Two strictly correlated electrons in a row of two model atoms

On a continuous line, the density ρ is a sum of normalized peaks, with weights 1 for exp(−2|x|) and 1 for exp(−2|x − 5|). Pairs at distance d repel with w = exp(−d/5)/d. V is the least mean repulsion of any plan, a joint distribution of the two positions with density ρ.

Bounds on the repulsion are rounded outwards (lower ones down, upper ones up). Gaps come from the printed numbers.

Let N(x) be the mean number to the left of x. For falling, convex w, Seidl's plan is optimal (Colombo, De Pascale and Di Marino): draw t uniformly from (0, 1), and put the electrons where N(x) = t and t + 1. It keeps the count in every interval as steady as whole numbers allow. Here the electrons' territories meet at x = 2.50.

To bound its energy, cut t into K equal slices. Since w is convex, a pair's mean repulsion in a slice is at least w at its mean distance (Jensen), and at most the chord of w there, drawn across all distances that the positions' ranges allow (w at the least, if they are unbounded). For K = 5, with the chords from unrounded positions:
t | ranges of the positions | mean positions | repulsion ≥ | ≤
0 to 0.2 | −∞ to −0.46, 2.50 to 4.54 | −0.958, 4.059 | 0.0730 | 0.1871
0.2 to 0.4 | −0.46 to −0.11, 4.54 to 4.89 | −0.265, 4.735 | 0.0735 | 0.0745
0.4 to 0.6 | −0.11 to 0.11, 4.89 to 5.11 | 0.00, 5.00 | 0.0735 | 0.0740
0.6 to 0.8 | 0.11 to 0.46, 5.11 to 5.46 | 0.265, 5.265 | 0.0735 | 0.0745
0.8 to 1 | 0.46 to 2.50, 5.46 to ∞ | 0.941, 5.958 | 0.0730 | 0.1871

Averaging over the slices, with the last upper bound standing for V in gap/V:
K | V ≥ | V ≤ | gap/V | time
1 | 0.0733 | no bound | – | <0.01 s
2 | 0.0733 | 0.2427 | 231% | <0.01 s
5 | 0.07330 | 0.11944 | 63% | 0.01 s
20 | 0.0733 | 0.0796 | 8.6% | 0.04 s
100 | 0.07338 | 0.07395 | 0.78% | 0.2 s
500 | 0.073398 | 0.073455 | 0.078% | 0.8 s

The dual certificate is the Kantorovich potential u, whose slope at x is the leftward force from the other electron when one is at x. With u(−∞) = 0, uncertified and from unrounded positions:
x | ρ | N(x) | the other | u′ | u
−1.5 | 0.050 | 0.025 | 3.5 | 0.0293 | 0.1005
−1 | 0.14 | 0.068 | 4.0 | 0.0294 | 0.1152
−0.5 | 0.37 | 0.184 | 4.5 | 0.0294 | 0.1299
0 | 1.0 | 0.500 | 5.0 | 0.0294 | 0.1447
0.5 | 0.37 | 0.816 | 5.5 | 0.0294 | 0.1594
1 | 0.14 | 0.933 | 6.0 | 0.0294 | 0.1741
1.5 | 0.051 | 0.976 | 6.5 | 0.0293 | 0.1888
2 | 0.021 | 0.992 | 7.1 | 0.0284 | 0.2033
3 | 0.021 | 1.008 | −2.1 | −0.0284 | 0.2033
3.5 | 0.051 | 1.024 | −1.5 | −0.0293 | 0.1888
4 | 0.14 | 1.067 | −1.0 | −0.0294 | 0.1741
4.5 | 0.37 | 1.184 | −0.5 | −0.0294 | 0.1594
5 | 1.0 | 1.500 | 0.0 | −0.0294 | 0.1447
5.5 | 0.37 | 1.816 | 0.5 | −0.0294 | 0.1299
6 | 0.14 | 1.932 | 1.0 | −0.0294 | 0.1152
6.5 | 0.050 | 1.975 | 1.5 | −0.0293 | 0.1005

Moving the peaks, with their shapes fixed (K = 200):
centres | V ≥ | V ≤
0, 2.5 | 0.23281 | 0.23315
0, 3.75 | 0.12476 | 0.12501
0, 7.5 | 0.02974 | 0.02996
0, 10 | 0.01353 | 0.01372